A donor in a flat parabolic dot and a perpendicular magnetic field

The confinement has ω_x = 0.25 and ω_y = 1, and B = 1 lies along z. In effective atomic units and without spin, H = ½(p + A)² + 0.03125x² + ½y² − 1/r, with A = (−0.8y, 0.2x). Enclose E, the lowest level with odd parity under (x, y) → (−x, −y), in the 2D continuum.

Bounds, including intermediate ones, are rounded outwards (lower ones down, upper ones up). Gaps and percentages come from the printed numbers.

Expanded, H = H₀ − 1/r with H₀ = ½p² + 0.05125x² + 0.82y² + 0.2x p_y − 0.8y p_x. Its normal modes have Ω⁴ − 2.0625Ω² + 0.0625 = 0, or Ω = 0.17539 and 1.4254, with one quantum of 0.17539 for the odd parity. So its spectrum in the sector starts at E₀ ≈ 0.9758.

By the diamagnetic inequality, 0.475(p + A)² − 1/r ≥ −2/0.95. The rest of H is at least 0.1964, so E ≥ −1.9089. Giving 0.245p² to the attraction puts its level n = 3/2 at −(2/9)/0.49. Then H₀ − 0.245p² has Ω⁴ − 1.20868Ω² + 0.00241081 = 0, or Ω = 0.044698 and 1.0985, with one quantum of 0.044698 for the odd parity, so it's at least 0.6162. Together, E ≥ 0.1626. From above, the trial function r e^(−λr) with n, m = 3/2, −1 has ⟨H⟩ = 0.5λ² − (2/3)λ − 0.5 + 2.178125/λ², and λ = 1.6 gives E ≤ 0.5642.

To prove E ≥ ε, show that H − ε has no negative eigenvalue. For a share t of the kinetic energy, write H − ε = [t(p² + λ²)/2 − 1/r] + W. The bracket is diagonal in the Sturmians, which are Coulomb functions with the common exponent λ and ⟨1/r⟩ = 1. Its entries are tλn − 1, with n = radial nodes + |m| + ½, so only the first few are negative. If W ≥ 0, then W ≥ WP(PWP)⁻¹PW for any projector P (Aronszajn), and with P on a few Sturmians that leaves a finite matrix.

Now P takes all Sturmians with n ≤ N. The upper bound is Rayleigh–Ritz's in the same shells, with its own λ, and both are checked in interval arithmetic.
N | functions | λ | t | lower | upper | gap/binding | seconds, given λ
3/2 | 2 | 1.9 | 0.311 | 0.197 | 0.44 | 0.33 | 0.03
5/2 | 4 | 1.5 | 0.413 | 0.218 | 0.328 | 0.15 | 0.03
7/2 | 8 | 2 | 0.282 | 0.221 | 0.261 | 0.054 | 0.04
11/2 | 18 | 2.5 | 0.197 | 0.2299 | 0.2373 | 0.010 | 0.04
15/2 | 32 | 2.5 | 0.1963 | 0.23378 | 0.23477 | 0.0013 | 0.06
21/2 | 60 | 2.5 | 0.1961 | 0.234434 | 0.234511 | 1.0e-4 | 0.08
29/2 | 112 | 3 | 0.1441 | 0.2344955 | 0.23449749 | 2.7e-6 | 0.2
41/2 | 220 | 4 | 0.085 | 0.2344973162 | 0.2344973194 | 4.3e-9 | 0.2
With E₀ ≈ 0.97578105936, the binding energy obeys 0.7412837399 ≤ E₀ − E ≤ 0.7412837432, and relative gaps use its lower end. The earlier lower bounds fall short of the best upper one by 289% (diamagnetic inequality) and 9.7% (shared kinetic energy).

Keeping only the lowest angular momenta, at N = 21/2 and the same λ, with t searched afresh:
max abs(m) | its weight in ψ at N = 41/2 (uncertified) | lower | upper
1 | 0.97688 | 0.214 | 0.281
3 | 0.02156 | 0.2308 | 0.2407
5 | 0.00145 | 0.23384 | 0.23524
7 | 1.1e-4 | 0.23436 | 0.234582

The best Ritz function's moments (uncertified), with the first trial's in brackets, are ⟨1/r⟩ ≈ 0.884 (1.07), ⟨x²⟩ ≈ 1.84 (0.977), ⟨y²⟩ ≈ 0.525 (0.977) and ⟨L_z⟩ ≈ −0.716 (−1.00).

Other levels, bounded the same way:
sector | level | lower | upper | level − E ≥ | ≤
even m | 1 | −1.87108 | −1.87107 | −2.10558 | −2.10556

Varying a factor on the confining frequencies:
factor | E₀ | binding at least | at most
0.3 | 0.5555 | 0.70031 | 0.70032
0.7 | 0.7641 | 0.71306 | 0.71308
1 | 0.9758 | 0.74128 | 0.74129
1.4 | 1.291 | 0.79052 | 0.79053